A strict-correlation bound on the ground state of three electrons hopping on 9 sites of a face-centred cubic lattice

A finite lattice model has three spin-polarized electrons, at most one per site. With coordinates in units of 1/√2, the sites are A (2,0,0), B (1,1,0), C (2,2,0), D (1,0,1), E (3,0,1), F (0,1,1), G (2,1,1), H (1,2,1), J (1,1,2). The Coulomb pair energy 60/r is rounded to w = 60, 42, 35, 30, 27 at squared distances r² = 1, 2, 3, 4, 5. A neutralizing background, −(1/3)Σ_j w_ij, gives the rounded site energies v = A −129, B −146, C −121, D −140, E −108, F −126, G −154, H −136, J −129. With n_i counting the particles on site i, the Hamiltonian is Ĥ = T + Σ v_i n_i + W, where W is the total repulsion and T hops with amplitude −t = −20 along the bonds AB, AD, AE, AG, BC, BD, BF, BG, BH, CG, CH, DF, DG, DJ, EG, FH, FJ, GH, GJ, HJ. E₀ is its lowest eigenvalue.

Bounds are rounded outwards (lower ones down, upper ones up). Gaps come from the printed numbers.

The pair energies are
   B  C  D  E  F  G  H  J
A 60 42 60 60 35 60 35 35
B    60 60 35 60 60 60 42
C       35 35 35 60 60 35
D          42 60 60 42 60
E             27 60 30 35
F                42 60 60
G                   60 60
H                      60

Upper bounds. Without hopping, the best configuration (list of occupied sites) is AFG, with repulsion 35 + 60 + 42 = 137 and site energy −409, so E₀ ≤ −272. A trial vector from diagonalizing 84 states gives E₀ ≤ −401.94, with ⟨n⟩ = A 0.43, B 0.19, C 0.45, D 0.36, E 0.28, F 0.36, G 0.28, H 0.35, J 0.30. Gaps are relative to the 129.94 that hopping gains.

Lower bounds. For any potential u, Ĥ = (T + Σ (v_i + u_i) n_i) + (W − Σ u_i n_i). The first part describes free fermions, and is at least the sum of its lowest filled levels, which are rounded down here. The second is classical, and is at least its minimum over the 84 configurations.
1. Take u = 0. The filled levels sum to −235.36 − 158.26 − 151.69 = −545.31. The classical minimum is 97, at CEF. So E₀ ≥ −448.31 (gap 36%).
2. Take u = −v, which leaves bare hopping. The filled levels sum to −96.19 − 30.26 − 20.00 = −146.45. The classical minimum is 137 − 409 = −272, at AFG. So E₀ ≥ −418.45 (gap 13%).
3. Take the mean field of the trial occupations, Σ_{j≠i} w_ij ⟨n_j⟩, rounded and shifted: u = (10, 45, 2, 25, 0, 11, 46, 22, 19). The filled levels sum to −207.40 − 144.10 − 135.71 = −487.21. The classical minimum is 112 − 64 = 48, at BEJ. So E₀ ≥ −439.21 (gap 29%).
4. Maximize over u, which is Kohn–Sham theory with the strictly correlated functional, and round: u = (23, 46, 23, 38, 0, 24, 48, 34, 24). The filled levels sum to −199.22 − 135.57 − 120.95 = −455.74. The classical minimum is 112 − 70 = 42, at ACF (tied with ACJ, ADH, AFG, BEJ, CDH, CFG, DEH and DGH). So E₀ ≥ −413.74 (gap 9.1%).

Before u is rounded, mixtures of the free ground states and of the classical minima share one density, A 0.40, B 0.19, C 0.43, D 0.36, E 0.32, F 0.34, G 0.30, H 0.36, J 0.30 (uncertified). The determinant of the filled levels is itself a trial state, with energy at most −400.5. The gap of 11.80 has two sources: the trial vector lies 1.19 above step 4's sum of levels and 10.61 above its classical minimum. Eight of the vector's likeliest configurations are
configuration | repulsion W | Σu | W − Σu above its minimum | probability
ACF | 42 + 35 + 35 = 112 | 70 | 0 | 0.066
ACJ | 42 + 35 + 35 = 112 | 70 | 0 | 0.059
AFH | 35 + 35 + 60 = 130 | 81 | 7 | 0.040
ADH | 60 + 35 + 42 = 137 | 95 | 0 | 0.038
AHJ | 35 + 35 + 60 = 130 | 81 | 7 | 0.036
DEH | 42 + 42 + 30 = 114 | 72 | 0 | 0.036
CFG | 35 + 60 + 42 = 137 | 95 | 0 | 0.035
CEF | 35 + 35 + 27 = 97 | 47 | 8 | 0.034

Changing the hopping, with u optimized anew and each gap relative to that hopping's gain:
t | E₀ ≥, with u = 0 | E₀ ≥, best u | E₀ ≤ | gap
1 | −343.7 | −277.49 | −272.99 | 455%
3 | −348.3 | −290.78 | −281.91 | 90%
10 | −381.6 | −340.77 | −329.73 | 19%
20 | −448.4 | −413.74 | −401.94 | 9.1%
30 | −519.7 | −486.88 | −474.79 | 6.0%
100 | −1029.6 | −999.31 | −986.78 | 1.8%